Randomly cut springs in a harmonic Union Jack lattice: the zero-point energy

Atoms of mass 1 (A) and 1/2 (B) on the infinite Union Jack lattice (a square lattice of A sites, with a B site in every square joined to its corners) have one displacement x each. An A site (1/2 of all) has 4 square bonds and 4 diagonal bonds, and a B site has 4 diagonal bonds. A bond costs ½K(x_i − x_j)², with K = 1 (square) and 2 (diagonal). Independently, with probability 1/3, each square bond is removed.
Bound the quantum ground-state energy per atom, e, with ħ = 1.

Bounds and ranges, including those in percent, are rounded outwards (lower ends down, upper ends up). Gaps and other percentages come from the printed bounds.

Let ξ = 1 or 0 be the factor on a square bond's stiffness, so that ξ_k = ⟨ξᵏ⟩ = 2/3 for every k ≥ 1. With D the force-constant matrix in mass-weighted coordinates, e = ½ tr √D per atom. This is 1.80493 to 1.80498 if every ξ = 1, and 1.63777 to 1.63783 if every ξ = 0. It is jointly concave in the ξ's and, as a trace norm, jointly convex in their square roots. By Jensen's inequality, the uniform crystal with ξ = 2/3 gives e ≤ 1.7538, and that with ξ = 4/9 = ⟨√ξ⟩² gives e ≥ 1.7173. Raising one ξ lowers D^(−1/2), and with it the slope of e in any other, so e is also concave in the probability. Two pure domains thus give e ≥ 2/3 × 1.80493 + 1/3 × 1.63777 ≥ 1.7492.

At most μ₀ = 1 mode per atom can have ω > 0. The moments μ_k = tr Dᵏ per atom are sums over closed walks on the springs. Staying on one has the weight K(1/m_i + 1/m_j), and stepping to another at the same atom ±K/m. Using one square bond j times brings a factor ξ_j:
μ₁ = 12 + 2ξ₁ = 40/3
μ₂ = 192 + 32ξ₁ + 4ξ₂ + 6ξ₁² = 656/3
μ₃ = 3456 + 480ξ₁ + 96ξ₂ + 144ξ₁² + 8ξ₃ + 36ξ₁ξ₂ + 12ξ₁³ = 35360/9
μ₄ = 65792 + 8192ξ₁ + 1792ξ₂ + 2432ξ₁² + 256ξ₃ + 1152ξ₁ξ₂ + 384ξ₁³ + 16ξ₄ + 96ξ₁ξ₃ + 54ξ₂² + 156ξ₁²ξ₂ + 16ξ₁⁴ = 6030616/81

Now 2e sums ω over the modes, and μ_k sums ω²ᵏ. By Hölder's inequality, e ≤ ½√(μ₀μ₁) ≤ 1.8258 and e ≥ ½√(μ₁³/μ₂) ≥ 1.6462. Polynomials that are nonnegative for ω ≥ 0 and have no odd power beyond ω, summed over the modes, do better:
(ω − 3)²(ω − 4)²(ω² + 14ω + 61) = ω⁶ − 62ω⁴ + 2245ω² − 8232ω + 8784 ≥ 0, so 16464e ≤ 8784μ₀ + 2245μ₁ − 62μ₂ + μ₃, or e ≤ 1.7669.
ω(ω − 4)⁴(ω³ + 16ω² + 92.8ω + 204.8) = ω⁸ − 67.2ω⁶ + 1792ω⁴ − 28672ω² + 52428.8ω ≥ 0, so 104857.6e ≥ 28672μ₁ − 1792μ₂ + 67.2μ₃ − μ₄, or e ≥ 1.7167.

Such polynomials with n double roots need the moments up to μ_2n, and the best roots are Gauss nodes. The moments are exact, from an expansion in the fluctuations of ξ with the listed number of terms.
n | μ_2n/μ_(2n−1) | terms | e ≥ | e ≤ | gap/upper bound | seconds from n − 1 to n
2 | 18.9 | 176 | 1.725 | 1.764 | 2.2% | 0.004
3 | 20.2 | 1280 | 1.7412 | 1.7560 | 0.84% | 0.008
4 | 20.9 | 9253 | 1.7468 | 1.7537 | 0.39% | 0.04
5 | 21.5 | 63197 | 1.7489 | 1.7528 | 0.22% | 0.3
6 | 21.9 | 418813 | 1.75008 | 1.75239 | 0.13% | 2
7 | 22.2 | 2732385 | 1.75065 | 1.75218 | 0.087% | 15
In all, 1.75065 ≤ e ≤ 1.75218.

The random mixture lies 0.07% to 0.17% above two pure domains. At other probabilities, with n = 6 or the domains for the lower bound:
probability | μ₁ | μ₂ | e ≥ | e ≤ | excess over domains
0.1 | 13.8 | 229.26 | 1.78821 (domains) | 1.78981 | at most 0.090%
0.25 | 13.5 | 222.375 | 1.76365 | 1.76589 | 0.02% to 0.16%
0.5 | 13 | 211.5 | 1.72246 | 1.72491 | 0.06% to 0.21%
0.75 | 12.5 | 201.375 | 1.67985 | 1.68245 | 0.01% to 0.18%
0.9 | 12.2 | 195.66 | 1.65448 (domains) | 1.65624 | at most 0.11%